A band-filling lower bound for the Kondo lattice model on the honeycomb lattice at n = 1

Spin-½ electrons move on an infinite two-dimensional lattice with sites A and B in each cell. Each site i also has a localized spin ½, labelled i′. Each cell's bonds, with the far end's cell offset in brackets, are A–B, B–A(1,0), B–A(0,1). Each site has three bonds.

  H = −Σ_bonds t T_ij + Σ_sites J_K S_i·S_i′,

with T_ij = Σ_σ (c†_iσ c_jσ + h.c.), n_i = n_i↑ + n_i↓ and S_i the spin at i. Here t = 1 and J_K = 6. There is n = 1 electron per site, and e is the ground-state energy per site. How well does Pauli's principle for composite fermions bound e?

Bounds are rounded outwards (lower ones down, upper ones up). Gaps and percentages come from the printed numbers.

All sites are equivalent, so a ground state averaged over lattice symmetries and spin rotations has ⟨n_iσ⟩ = 1/2. Let F_i = (S_i′·σ)c_i, with σ the Pauli matrices, and y = S_i·S_i′. Summed over spin, c†F = 2y and F†F = (3/4)n_i − 2y. The mean anticommutators are 1 for c and 3/4 − 2⟨y⟩ for F, with no cross term, and ⟨y⟩ ≥ −3/4 makes the latter at most 9/4. For any μ and λ, H − (μ − 3λ/4)N is a quadratic form in (c, F), and each level ε of the hopping matrix gives it the block [[ε − μ, 1.5 + λ/2], [1.5 + λ/2, λ]]. Since 0 ≤ A†A ≤ {A, A†} for any sum A of these operators, the matching block of occupations lies between 0 and diag(1, 9/4). Its least energy f is the sum of the negative eigenvalues of that diagonal matrix times the form's block. They solve E² − τE + D = 0, with τ the product's trace and D its determinant. With both spins,
  e ≥ μ − 0.75λ + 2 avg f(ε),
where avg is the mean over the levels.

At wave vector k the levels solve ε² − 3 − 2 cos k₁ − 2 cos k₂ − 2 cos(k₁ − k₂) = 0. Let w sum the products of t over the walks of j steps from A to each site. By j:
    1: 1 on B(−1,0), B(0,−1), B. Σw² = 3.
    2: 3 on A; 1 on A(−1,0), A(−1,1), A(0,−1), A(0,1), A(1,−1), A(1,0). Σw² = 15.
    3: 5 on B(−1,0), B(0,−1), B; 2 on B(−1,−1), B(−1,1), B(1,−1); 1 on B(−2,0), B(−2,1), B(0,−2), B(0,1), B(1,−2), B(1,0). Σw² = 93.
    4: 15 on A; 8 on A(−1,0), A(−1,1), A(0,−1), A(0,1), A(1,−1), A(1,0); 2 on A(−2,1), A(−1,−1), A(−1,2), A(1,−2), A(1,1), A(2,−1); 1 on A(−2,0), A(−2,2), A(0,−2), A(0,2), A(2,−2), A(2,0). Σw² = 639.
    5: 31 on 3 sites; 18 on 3 sites; 11 on 6 sites; 3 on 6 sites; 2 on 3 sites; 1 on 6 sites. Σw² = 4653.
    6: 93 on A; 60 on 6 sites; 24 on 6 sites; 15 on 6 sites; 3 on 12 sites; 1 on 6 sites. Σw² = 35169.
The moment M_j = avg ε^j is (−1)^j w at the start, and M_2j = Σw². So M_2 = 3, M_4 = 15, M_6 = 93 and M_8 = 639, and odd ones vanish.

A site's |t| add up to 3, so x = ε/3 lies in [−1, 1], and any polynomial p(x) ≤ f there gives a bound. It suffices that p ≤ 0, p ≤ τ and p² − τp + D ≥ 0, which exact root isolation confirms. The mean of x^j is M_j/3^j.
  μ = −1.7, λ = 0.8: τ = ε + 3.5, D = 1.8ε − 5.0625, p = −0.409x² + 1.512x − 1.104, and −2.3 + 2(−1.104 − 0.409 × 1/3) gives e ≥ −4.7807.
  μ = −1.6, λ = 0.8: τ = ε + 3.4, D = 1.8ε − 5.2425, p = 0.004x⁴ − 0.02x³ − 0.387x² + 1.555x − 1.153, and −2.2 + 2(−1.153 − 0.387 × 1/3 + 0.004 × 5/27) gives e ≥ −4.7626.
For the last, with each entry rounded from its exact value:
ε | τ | D | roots | f | p
−3 | 0.400 | −10.643 | −3.068, 3.468 | −3.068 | −3.071
−2.25 | 1.150 | −9.293 | −2.527, 3.677 | −2.527 | −2.527
−1.5 | 1.900 | −7.943 | −2.024, 3.924 | −2.024 | −2.025
−0.75 | 2.650 | −6.593 | −1.564, 4.214 | −1.564 | −1.566
0 | 3.400 | −5.243 | −1.152, 4.552 | −1.152 | −1.153
0.75 | 4.150 | −3.893 | −0.788, 4.938 | −0.788 | −0.789
1.5 | 4.900 | −2.543 | −0.473, 5.373 | −0.473 | −0.475
2.25 | 5.650 | −1.193 | −0.204, 5.854 | −0.204 | −0.212
3 | 6.400 | 0.158 | 0.025, 6.375 | 0 | −0.001

Upper bounds come from trial states. Uncorrelated sites, filled at random so as to minimize just the on-site terms, have energy −4.5. A Fermi sea among frozen local spins (hardly any net spin) gives e ≤ −2.2330. Separate strips holding 13/15 of the bonds, in matrix-product states of bond dimension 120, give e ≤ −4.6458. A gap is the distance from a lower bound to −4.6458, relative to the energy −4.5 + 4.6458 = 0.1458 gained over the uncorrelated sites.

Higher degrees use longer walks:
highest degree allowed | μ | λ | lower bound | gap | seconds
2 | −1.7 | 0.8 | −4.7807 | 93% | 0.2
4 | −1.6 | 0.8 | −4.7626 | 80% | 0.2
6 | −1.6 | 0.8 | −4.7617 | 79% | 0.1
8 | −1.64 | 0.76 | −4.7568 | 76% | 0.1
12 | −1.7 | 0.79 | −4.7566 | 76% | 0.2
16 | −1.69 | 0.79 | −4.7562 | 76% | 0.3
24 | −1.7 | 0.79 | −4.7561 | 76% | 0.8

Bounding the two parts of H separately gives −1.5761 for the free band (at degree 24) and −4.5 for the on-site term, or −6.0761 together, a gap of 981%. The table's last row closes 92% of that. With λ = 0, which leaves out the identity for F†F, degree 24 gives −4.8154 in place of −4.7561.

Anderson's bound instead spreads one cell of H over equivalent terms of an operator h on the sites A00 B00 A01 A10, numbered from 1, and takes its lowest level over all particle numbers. Sites are named by position, so B10 is site B of cell (1,0). The best weights round to
  h = −3(T_12 + T_23 + T_24)/3 + 0.09(S_1·S_1′ + S_3·S_3′ + S_4·S_4′)/3 + 11.91 S_2·S_2′.
With 0, 1, 2, … electrons the lowest levels are about 0.00, −9.26, −9.300, −9.321, −9.343, −9.321, −9.300, −9.26, 0.00. The proved minimum gives e ≥ −9.3432/2 = −4.6716.
Below, J_K varies, and new upper bounds are from mean-field states or uncorrelated sites.
J_K | separate parts | degree 24 | cluster | upper bound
1.5 | −2.7011 | −1.9495 | −1.9215 | −1.6310
3 | −3.8261 | −2.7521 | −2.6276 | −2.2500
6 | −6.0761 | −4.7561 | −4.6716 | −4.6458
12 | −10.5761 | −9.1221 | −9.0839 | −9.0000
24 | −19.5761 | −18.0586 | −18.0418 | −18.0000
The cluster beats the degree-24 bound in every row.

Result: −4.6716 ≤ e ≤ −4.6458, a gap of 18%. The lower bound comes from the cluster, as worked above.